Partition function of an Ising spin glass on the complete bipartite graph K(3,5)

Spins σ = ±1 on sites a to h have H = −ΣJσσ′ over 15 bonds.
J = 1: ad, ae, af, ag, bf, cd, ce, cg, ch
J = −1: ah, bd, be, bg, bh, cf
Bound ln Z at kT = 2.

Bounds are rounded outwards (lower ones down, upper ones up), and the gaps between them come from the printed numbers.

As a trial state, keep only the tree ae, bd, be, bg, cf, cg, ch. Correlations multiply along it, with t = tanh(1/2) = 0.4621, so the other bonds' J⟨σσ⟩ are: ad via eb, t³; af via ebgc, −t⁵; ag via eb, t³; ah via ebgc, −t⁵; bf via gc, t³; bh via gc, t³; cd via gb, t³; ce via gb, t³. Gibbs–Bogoliubov adds (6t³ − 2t⁵)/T to 8 ln 2 + 7 ln cosh(1/2), so ln Z ≥ 6.660. Retuning the tree's correlations gives 7.161, with bg moving most, to −0.94.

If a random tree contains each bond with probability ρ, then H is the mean of tree models with couplings J/ρ, and convexity bounds ln Z from above. With the three trees
ad, ah, bd, be, bf, cg, ch
af, bd, be, bf, bg, bh, ce
ae, ag, ah, bg, cd, cf, cg
equally likely, ln Z ≤ 8 ln 2 + 3 ln cosh(3/2) + 4 ln cosh(3/4) ≤ 9.145. Over all 2,025 spanning trees, ρ is the effective resistance: 7/15 on every bond. That gives 8.970.

Any n sites can hold Σρ ≤ n − 1, and within that limit the best ρ evens out |J|/ρ. The densest part is the whole graph, with Σ|J| = 15 for seven tree bonds. So ln Z ≤ 8 ln 2 + 7 ln cosh(15/14) ≤ 8.970, whatever the signs.

Splitting Z by the relative signs of some spins merges them into one, which feels the sum of their fields. Each line bounds one branch's ln Z with its own best ρ, after any constant ΣJσσ′/T among the merged spins.
a = b: field 2f − 2h; 7 ln 2 + 3 ln cosh(1) + 3 ln cosh(1/2) ≤ 6.514
a = −b: field 2d + 2e + 2g; 7 ln 2 + 4 ln cosh(9/8) + 2 ln cosh(1/2) ≤ 7.221
a = b = c: field d + e + f + g − h; 6 ln 2 + 5 ln cosh(1/2) ≤ 4.7595
a = b = −c: field −d − e + 3f − g − 3h; 6 ln 2 + 2 ln cosh(3/2) + 3 ln cosh(1/2) ≤ 6.2302
a = −b = c: field 3d + 3e − f + 3g + h; 6 ln 2 + 3 ln cosh(3/2) + 2 ln cosh(1/2) ≤ 6.9655
a = −b = −c: field d + e + f + g − h; 6 ln 2 + 5 ln cosh(1/2) ≤ 4.7595
The table sums Z over the branches, giving each its own retuned tree for the lower bound. The spins are picked greedily for the upper bound, in an untimed search. Gaps are relative to ln Z − 8 ln 2, which by enumeration is 1.951.
spins merged | ln Z ≥ | ln Z ≤ | gap | time
ab | 7.437 | 7.622 | 9.5% | 0.06 s
abc | 7.495 | 7.496 | 0.051% | <0.01 s

Of 30 rings of 4 bonds, 12 are frustrated. Enumeration gives the levels −11 (×2), −9 (×6), −7 (×8), −5 (×16), … and ln Z = 7.496. Bethe's choice ρ = 1 gives 7.347, which the bounds already show to be too low. At other temperatures, without branching, ln Z is bounded as follows.
T | tree ≥ | exact | reweighted ≤
8 | 5.60 | 5.66 | 5.80
4 | 5.79 | 6.03 | 6.51
1 | 12.01 | 12.10 | 15.79
1/2 | 22.74 | 22.75 | 30.70